Ground-space overlaps and the gap of a 5-state chain with a matrix-product ground state

On an infinite chain with the states |0⟩, |1⟩, |2⟩, |3⟩, |4⟩, Ω has amplitudes ⋯A(s₁)A(s₂)⋯, where
A(0) = [[0,0,2], [−2,0,0], [0,−1,0]]
A(1) = [[0,1,0], [0,0,−1], [−1,0,0]]
A(2) = [[0,3,0], [0,0,1], [−1,0,0]]
A(3) = [[0,0,2], [1,0,0], [0,−2,0]]
A(4) = [[1,0,0], [0,1,0], [0,0,1]]
In H = Σhᵢ, each h projects 2 adjacent sites on the kernel of their density matrix in Ω. Bound the bulk gap Δ.

All bounds are rounded outwards (lower ones down, upper ones up). Percentages come from the printed bounds.

The entries of A(s₁)A(s₂) give the 2-site states that occur in Ω:
(1,1): −2|01⟩ − 2|02⟩ − 2|10⟩ + |13⟩ − 6|20⟩ + 3|23⟩ − 2|31⟩ − 2|32⟩ + |44⟩
(1,2): −2|00⟩ − 4|03⟩ + |14⟩ + 3|24⟩ − 2|30⟩ − 4|33⟩ + |41⟩ + 3|42⟩
(1,3): 2|04⟩ − |11⟩ + |12⟩ − 3|21⟩ + 3|22⟩ + 2|34⟩ + 2|40⟩ + 2|43⟩
(2,1): −2|04⟩ + |11⟩ + |12⟩ − |21⟩ − |22⟩ + |34⟩ − 2|40⟩ + |43⟩
(2,2): −2|01⟩ − 6|02⟩ + |10⟩ + 2|13⟩ − |20⟩ − 2|23⟩ + |31⟩ + 3|32⟩ + |44⟩
(2,3): −4|00⟩ − 4|03⟩ − |14⟩ + |24⟩ + 2|30⟩ + 2|33⟩ − |41⟩ + |42⟩
(3,1): 2|00⟩ − |03⟩ − |14⟩ − |24⟩ + 4|30⟩ − 2|33⟩ − |41⟩ − |42⟩
(3,2): −|04⟩ − |11⟩ − 3|12⟩ − |21⟩ − 3|22⟩ − 2|34⟩ − |40⟩ − 2|43⟩
(3,3): |01⟩ − |02⟩ − 2|10⟩ − 2|13⟩ − 2|20⟩ − 2|23⟩ + 2|31⟩ − 2|32⟩ + |44⟩
They span 9 of 25 dimensions. Products of length 2 span all 3×3 matrices and 3 sites have exactly 9 zero-energy states. So on any longer stretch those differ only by their end indices, and Ω is the infinite chain's only one.

Lower bounds. Let εₘ be the least nonzero level of m consecutive terms with open ends. Terms more than 1 apart commute, so their products are ≥ 0, and ‖h‖ ≤ 1. Squaring the block and adding its translates, as Knabe did, then gives Δ ≥ (mεₘ − 1)/(m − 1), which no length below makes positive. A semidefinite program also finds a γ for which H² − γH splits into positive m-term pieces and positive distant products, so Δ ≥ γ.
m | largest matrix | εₘ ≥ | unknowns in the program | γ | seconds
2 | 42 | 0.0720 | 51 | fails (≈ −0.66) | 0.04
3 | 209 | 0.0686 | 2301 | 0.0227 | 5

The transfer map E(X) = ΣA(s)XA(s)ᵀ is [[1,10,8], [5,1,2], [2,5,1]] on X₁₁,X₂₂,X₃₃ and [[1,2,−2], [0,1,0], [−4,−6,1]] on X₁₂,X₂₃,X₃₁ (likewise transposed). From (x + 5)(x + 3)(x − 1)²(x − 11)(x² − 2x − 7)² = 0 its top eigenvalue is λ = 11, with left eigenvector L = diag(9, 14, 10) and right R = diag(10, 6, 5). The next in modulus is −5, so the correlation length is 1.27.

Inner products of n-site ground states are entries of Eⁿ, here block by block:
E²: [[67,60,36], [14,61,44], [29,30,27]]; [[9,16,−4], [0,1,0], [−8,−20,9]]
E³: [[439,910,692], [407,421,278], [233,455,319]]; [[25,58,−22], [0,1,0], [−44,−90,25]]
They fix δ = ‖G_XY G_YZ − G_XYZ‖, where G projects on the zero-energy states of adjacent stretches X, Y, Z. Following Fannes, Nachtergaele and Werner, cover the chain by blocks XY of m terms, s = |X| = |Z| sites apart. Each is at least εₘ(1 − G), and those projectors add up to an operator with gap at least 1 − 2δ. Averaging over the s placements gives Δ ≥ (s/m)εₘ(1 − 2δ):
2+1+2 sites: δ ≤ 0.83, no bound
2+2+2 sites: δ ≤ 0.351, Δ ≥ (2/3)·0.0686·0.298 ≥ 0.0136
Nachtergaele's martingale method instead sorts an excitation by the leftmost site Z at which it leaves the ground space. If YZ has n sites and m terms, X is infinite and δ√n < 1, then Δ ≥ εₘ(1 − δ√n)²/m:
∞+2+1 sites: δ ≤ 0.373, δ√3 ≤ 0.647, Δ ≥ 0.0720·0.353²/2 ≥ 0.00448
∞+3+1 sites: δ ≤ 0.183, δ√4 ≤ 0.366, Δ ≥ 0.0686·0.634²/3 ≥ 0.00919

One site has density matrix [[200,0,0,5,0], [0,56,48,0,0], [0,48,164,0,0], [5,0,0,140,0], [0,0,0,0,56]]/616. A single mode Σₓe^(ikx)(Oₓ − ⟨O⟩)Ω is orthogonal to Ω, so Δ is at most its energy f/S, where f and S are the Fourier sums over all x of ⟨O₀†HOₓ⟩ and of the connected Cₓ = ⟨O₀†Oₓ⟩. Cₓ and S come from unrounded values. The 9 best distinct bounds from the |s⟩⟨t|, with k the best multiple of π/2 or π/3 for each O:
O | ⟨O⟩ | C₀, C₁, C₂ | f | k | S | Δ ≤
|0⟩⟨0| | 25/77 | 0.219, −0.0414, 0.0173 | 0.2287 − 0.03733 cos k | π | 0.3633 | 0.733
|0⟩⟨1| | 0 | 1/11, 23/6776, −37/6776 | 0.07670 + 0.008196 cos k | π/2 | 0.1003 | 0.765
|0⟩⟨2| | 0 | 41/154, 421/6776, 0.0232 | 0.2933 − 0.006490 cos k | 0 | 465/1012 | 0.625
|0⟩⟨3| | 5/616 | 0.227, −0.0195, 0.00900 | 0.213 + 0.00476 cos k | π | 0.299 | 0.697
|0⟩⟨4| | 0 | 1/11, 25/847, 43/3388 | 0.0812 + 0.0208 cos k | 0 | 117/616 | 0.538
|2⟩⟨0| | 0 | 25/77, 421/6776, 0.0232 | 0.365 + 0.0000952 cos k | 0 | 0.518 | 0.705
|2⟩⟨2| | 41/154 | 0.195, −0.0308, 0.0222 | 0.229 − 0.0266 cos k | π | 0.349 | 0.733
|2⟩⟨4| | 0 | 1/11, 41/1694, 0.00834 | 0.0940 + 0.00853 cos k | 0 | 0.166 | 0.618
|3⟩⟨0| | 5/616 | 0.325, −0.0195, 0.00900 | 0.3026 + 0.02856 cos k | π | 0.3969 | 0.691
Optimizing a plane wave of one tensor that replaces the A's on 1, 2, 3 sites (36, 180, 900 parameters, 5 s) gives Δ ≤ 0.0828, 0.0672, 0.0659 at k = 0.

So 0.0227 ≤ Δ ≤ 0.0659, a width of 66% of the upper bound. Overlapping blocks reach 21% of the upper bound, and the martingale method 14%.